Ising model on the maple-leaf lattice, with J₁, J₁′, J₁″, J₂′, J₂″ and J₃′

The infinite maple-leaf lattice consists of the integer points (x, y) with x + 3y not divisible by 7, with metric R² = x² + xy + y². Each site has a spin σ = ±1, and H = Σ J σᵢσⱼ, counting each pair once, with couplings labelled by symmetry class.

class | R² | example | pairs per site
1 | 1 | (1,0) to (2,0) | 1
1′ | 1 | (1,0) to (0,1) | 1
1″ | 1 | (0,1) to (1,1) | 1/2
2′ | 3 | (2,0) to (0,1) | 1
2″ | 3 | (1,0) to (0,2) | 1/2
3′ | 4 | (0,1) to (2,1) | 1

Bound the ground-state energy per site, E₀, for (J₁, J₁′, J₁″, J₂′, J₂″, J₃′) = (5, 2, −4, 1, 1, 1) and (12, −2, 2, 2, 7, −7).

With spatial averages C = ⟨σᵢσⱼ⟩, the energy per site is E = J₁C₁ + J₁′C₁′ + (1/2)J₁″C₁″ + J₂′C₂′ + (1/2)J₂″C₂″ + J₃′C₃′. An inequality that holds in every state of a small cluster can be averaged over all the cluster's symmetry images. That makes it a linear constraint on these moments in any configuration, periodic or not. Below, a, b, c, … are the values on a cluster's sites, in order, and brackets give the classes of their pairs. Each step adds a constraint that the last optimum violates, and minimizes E again. The steps were picked from a wider search, with the final certificate known.

For (5, 2, −4, 1, 1, 1), E = 5C₁ + 2C₁′ − 2C₁″ + C₂′ + (1/2)C₂″ + C₃′. Term by term, E ≥ −23/2 at the moments (C₁, C₁′, C₁″, C₂′, C₂″, C₃′) = (−1, −1, 1, −1, −1, −1).
On the equilateral triangle a (1,0), b (2,0), c (1,1) [all pairs in class 1], ⟨(a+b+c)²⟩ = 3 + 6C₁ ≥ 1, as the sum is odd, so L₁ = 1 + 3C₁ ≥ 0. It was −2 at the last optimum; now linear programming gives E ≥ −49/6 at (−1/3, −1, 1, −1, −1, −1).
On the triangle a (1,0), b (2,0), c (0,1) [ab in class 1; ac in 1′; bc in 2′], (a+b+c)² ≥ 1 gives L₂ = 1 + C₁ + C₁′ + C₂′ ≥ 0. It was −4/3; now E ≥ −41/6 at (−1/3, −1, 1, 1/3, −1, −1).
On (2,0), (0,1), (2,1) [ac in 1″; ab in 2′; bc in 3′], (b+c−a)² ≥ 1 gives L₃ = 1 − C₁″ − C₂′ + C₃′ ≥ 0. It was −4/3; now E ≥ −11/2 at (−1/3, −1, 1, 1/3, −1, 1/3).
On (1,0), (0,1), (0,2) [bc in 1; ab in 1′; ac in 2″], (a+b+c)² ≥ 1 gives L₄ = 1 + C₁ + C₁′ + C₂″ ≥ 0. It was −4/3, but (−1/3, 1/3, 1, −1, −1, −1) still reaches −11/2.
On (2,0), (0,1), (1,1) [ac in 1; bc in 1″; ab in 2′], (a+b−c)² ≥ 1 gives L₅ = 1 − C₁ − C₁″ + C₂′ ≥ 0. It was −2/3; now E ≥ −31/6 at (−1/3, −1/3, 1, −1/3, −1/3, −1/3).
The certificate is E + 31/6 = (7/6)L₁ + (3/2)L₂ + L₃ + (1/2)L₄ + (1/2)L₅ + (1/2)(1 − C₁″), in which no term is negative. From above, a search of periodic cells suggests σ = −1 only where 2x − y ≡ 1, 3, 4, 9, 12, 13 mod 14 (12-site cell). Per cell 8 of 12, 8 of 12, 0 of 6, 8 of 12, 4 of 6 and 8 of 12 pairs are antiparallel, which matches the optimum, so E₀ = −31/6.
Relative to the ordering energy (a uniformly random configuration’s energy minus this one’s), 31/6, the gap went 123%, 58%, 32%, 6.5%, 6.5%, 0, and dropping one constraint reopens it to 45% (L₁), 26% (L₂), 19% (L₃), 6.5% (L₄) or 6.5% (L₅). For general couplings the multipliers are (2J₁ − 4J₁′ + 2J₂′ + J₂″ + 2J₃′)/6 on L₁, (2J₁′ − J₂″)/2 on L₂, J₃′ on L₃, J₂″/2 on L₄, (2J₂′ + J₂″ + 2J₃′ − 2J₁′)/2 on L₅ and (2J₁′ − J₁″ − 2J₂′ − J₂″ − 4J₃′)/2 on (1 − C₁″). Varying J₃′ alone, the proof holds for 1/2 ≤ J₃′ ≤ 5/4.

For (12, −2, 2, 2, 7, −7), E = 12C₁ − 2C₁′ + C₁″ + 2C₂′ + (7/2)C₂″ − 7C₃′. With L₁ to L₅, E ≥ −39/2 at (−1/3, 1, −1, −1, −1, 1).
On (1,0), (0,1), (2,1) [ab in 1′; ac in 2′; bc in 3′], (a−b+c)² ≥ 1 gives L₆ = 1 − C₁′ + C₂′ − C₃′ ≥ 0. It was −2; now E ≥ −31/2 at (−1/3, 1, −1, 1, −1, 1).
On the sites of L₃, (a−b+c)² ≥ 1 gives L₇ = 1 + C₁″ − C₂′ − C₃′ ≥ 0. It was −2; now E ≥ −85/6 at (−1/3, 1/3, 1/3, 1/3, −1, 1).
On (1,0), (2,0), (0,2) [ab in 1; ac in 2″; bc in a further class 3, with R² = 4], (a+b+c)² ≥ 1 gives 1 + C₁ + C₂″ + C₃ ≥ 0. On (0,1), (2,1), (0,2) [ac in 1; bc in a further class 2, with R² = 3; ab in 3′], (a−b+c)² ≥ 1 gives 1 + C₁ − C₃′ − C₂ ≥ 0. On (0,1), (2,1), (0,3) [ac in 3; ab in 3′; bc in a further class 3″, with R² = 4], (b+c−a)² ≥ 1 gives 1 − C₃′ − C₃ + C₃″ ≥ 0. On a (0,−1), b (−1,0), c (1,0), d (−1,1), e (0,1) [ab, bd, ce, de in 1′; ac, ad, be, cd in 2; ae, bc in 3″], ⟨(a−b+c+d−e)²⟩ = 5 − 8C₁′ + 8C₂ − 4C₃″ ≥ 1, so 1 − 2C₁′ + 2C₂ − C₃″ ≥ 0. Adding these four with weights 1, 2, 1 and 1 cancels C₂, C₃ and C₃″ and leaves L₈ = 5 + 3C₁ − 2C₁′ + C₂″ − 3C₃′ ≥ 0. It was −2/3; now E ≥ −245/18 at (−1/3, 1/9, 1/9, 1/9, −7/9, 1).
The certificate is E + 245/18 = (41/18)L₁ + (8/3)L₄ + 3L₆ + L₇ + (5/6)L₈ + (1/2)(1 − C₃′). Take σ = −1 only where x − 11y ≡ 1, 3, 5, 9, 10, 11, 12, 16, 17, 18, 19, 23, 25, 27, 29, 34, 36, 41 mod 42 (36-site cell). Per cell 24 of 36, 16 of 36, 8 of 18, 16 of 36, 16 of 18 and 0 of 36 pairs are antiparallel, which matches the optimum, so E₀ = −245/18.
Relative to the ordering energy, 245/18, the gap went 43%, 14%, 4.1%, 0, and dropping one constraint reopens it to 31% (L₁), 9.0% (L₄), 22% (L₆), 8.2% (L₇) or 4.1% (L₈). As C₁′ = 1/9 + (2/9)L₁ + (1/3)L₄ − (1/3)L₈ + (1 − C₃′), any configuration within ε of E₀ has 1/9 − (2/5)ε ≤ C₁′ ≤ 1/9 + 2ε.

The searches whose results were kept took 0.09 s, with candidate clusters and inequalities already listed.